Finite-size gap criteria for a qutrit chain with a matrix-product ground state

On an infinite chain with the states |0⟩, |1⟩, |2⟩, Ω has amplitudes ⋯A(s₁)A(s₂)⋯, where
A(0) = [[1,2], [1,0]]
A(1) = [[0,0], [2,0]]
A(2) = [[1,1], [2,2]]
In H = Σhᵢ, each h projects 2 adjacent sites on the kernel of their density matrix in Ω. Bound the bulk gap Δ.

All bounds are rounded outwards (lower ones down, upper ones up). The percentage width comes from the printed bounds, as does the percentage after “at least”, which is rounded down.

The entries of A(s₁)A(s₂) give the 2-site states that occur in Ω:
(1,1): 3|00⟩ + 4|01⟩ + 5|02⟩ + 2|20⟩ + 2|21⟩ + 3|22⟩
(1,2): 2|00⟩ + 5|02⟩ + 2|20⟩ + 3|22⟩
(2,1): |00⟩ + |02⟩ + 2|10⟩ + 2|12⟩ + 4|20⟩ + 4|21⟩ + 6|22⟩
(2,2): 2|00⟩ + |02⟩ + 4|10⟩ + 2|12⟩ + 4|20⟩ + 6|22⟩
They span 4 of 9 dimensions. Products of length 2 span all 2×2 matrices and 3 sites have exactly 4 zero-energy states. So on any longer stretch those differ only by their end indices, and Ω is the infinite chain's only one. The range of h is the orthogonal complement, spanned by these vectors:
|11⟩
2|00⟩ − |01⟩ + |10⟩ − 2|20⟩ + |21⟩; 2|00⟩ − |01⟩ + |10⟩ + |20⟩ + |21⟩ − 2|22⟩; 2|00⟩ − 2|02⟩ − 3|10⟩ − |12⟩ − |21⟩ + 2|22⟩; 2|00⟩ − 3|10⟩ + 8|12⟩ − 2|20⟩ − |21⟩

H² is H plus anticommutators, and only those of overlapping terms can be negative. Projectors obey {h₁,h₂} ≥ −c(h₁ + h₂), where c² is the largest eigenvalue x < 1 of h₁h₂. Its distinct blocks with such an x above 0:
On the 26 states connected to |000⟩ h₁ and h₂ have ranks 14 and 14; x = 0.544
So c ≤ 0.738: H² ≥ (1 − 2c)H has coefficient −0.476 and fails.

Finite-size criteria. Let εₘ be the least nonzero level of m consecutive terms. Here ε₅ ≥ 0.1865, so for weights wⱼ the translates of (Σwⱼhⱼ)² sum to at least ε₅(Σwⱼ)²H/5, by Cauchy–Schwarz. That sum counts the products of terms n apart with weight qₙ = Σwⱼwⱼ₊ₙ. Compared with q₁H², it lacks only products of commuting terms, which are ≥ 0, and h² = h bounds its excess.
Knabe's flat weights: w = (1, 1, 1, 1, 1), q = (5, 4, 3, 2, 1), so 4H² + H ≥ (5²/5)·0.1865H, which is empty unless ε₅ > 1/5.
Gosset and Mozgunov's j(m + 1 − j): w = (5, 8, 9, 8, 5), q = (259, 224, 154, 80, 25), so 224H² + 35H ≥ (35²/5)·0.1865H, and Δ ≥ 0.0477.

The transfer map E(X) = ΣA(s)XA(s)ᵀ is [[2,3,3,5], [3,2,4,2], [3,4,2,2], [9,4,4,4]] on X₁₁,X₁₂,X₂₁,X₂₂. From (x + 2)(x − 14)(x² + 2x − 7) = 0 its top eigenvalue is λ = 14, with left eigenvector L = [[32,25], [25,26]] and right R = [[4,3], [3,6]]. The next in modulus is −3.83, so the correlation length is 0.771.

One site has density matrix [[1884,708,2589], [708,416,1078], [2589,1078,3776]]/6076. A single mode Σₓe^(ikx)(Oₓ − ⟨O⟩)Ω is orthogonal to Ω, so Δ is at most its energy f/S, where f and S are the Fourier sums over all x of ⟨O₀†HOₓ⟩ and of the connected Cₓ = ⟨O₀†Oₓ⟩. Cₓ and S come from unrounded values:
O | ⟨O⟩ | C₀, C₁, C₂ | f | k | S | Δ ≤
|0⟩⟨0| | 0.310 | 0.214, −0.0125, 0.00337 | 0.2036 + 0.04025 cos k | π | 0.2483 | 0.658
|0⟩⟨1| | 0.117 | 0.0549, 0.00993, −0.000311 | 0.0774 + 0.0206 cos k | 0 | 0.0742 | 1.33
|0⟩⟨2| | 0.426 | 0.440, 0.00164, 0.00152 | 0.466 + 0.0631 cos k | π | 0.440 | 0.916
|1⟩⟨0| | 0.117 | 0.296, 0.00993, −0.000311 | 0.2794 + 0.07520 cos k | π | 0.2762 | 0.740
|1⟩⟨1| | 0.0685 | 0.0638, −0.00469, 0.00230 | 0.03998 + 0.01141 cos k | π | 0.07916 | 0.361
|1⟩⟨2| | 11/62 | 0.590, −0.00613, 0.00292 | 0.4793 + 0.1134 cos k | π | 0.6112 | 0.599
|2⟩⟨0| | 0.426 | 0.129, 0.00164, 0.00152 | 0.1613 − 0.0005771 cos k | 0 | 0.1346 | 1.20
|2⟩⟨1| | 11/62 | 0.0370, −0.00613, 0.00292 | 0.0458 − 0.00725 cos k | π | 0.0582 | 0.912
|2⟩⟨2| | 0.621 | 0.235, 0.0133, −0.00256 | 0.287 + 0.0515 cos k | 2π/3 | 0.226 | 1.16
Optimizing a plane wave of one tensor B that replaces the A's on 1, 2, 3, 4, 5 sites (8, 24, 72, 216, 648 parameters, 2 s) gives Δ ≤ 0.187, 0.16122, 0.16087, 0.16086, 0.16086 at k = π.

The lower bounds from each length follow, except Knabe's, which is never positive. A semidefinite program also finds a γ for which H² − γH splits into positive m-term pieces and positive distant products, so Δ ≥ γ.
m | largest matrix | εₘ ≥ | Gosset–Mozgunov | unknowns in the program | γ | seconds
2 | 26 | 0.2626 | none | 11 | fails (≈ −0.27) | 0.01
3 | 80 | 0.2143 | none | 254 | 0.1535 | 0.09
4 | 242 | 0.1978 | none | 2927 | 0.16061 | 7
5 | 728 | 0.1865 | 0.0477 | – | not run | 0.4

So 0.16061 ≤ Δ ≤ 0.16086, a width of 0.16% of the upper bound. The level ε₅ exceeds Δ by at least 15%.

Multiplying A(1) by t and rebuilding h gives these brackets, from γ on 3 terms and B on 4 sites:
t | correlation length | Δ
1/3 | 0.569 | 0.244 to 0.288
1/2 | 0.608 | 0.252 to 0.261
1 | 0.771 | 0.153 to 0.161
2 | 1.20 | 0.0532 to 0.0608
3 | 1.69 | 0.0208 to 0.0280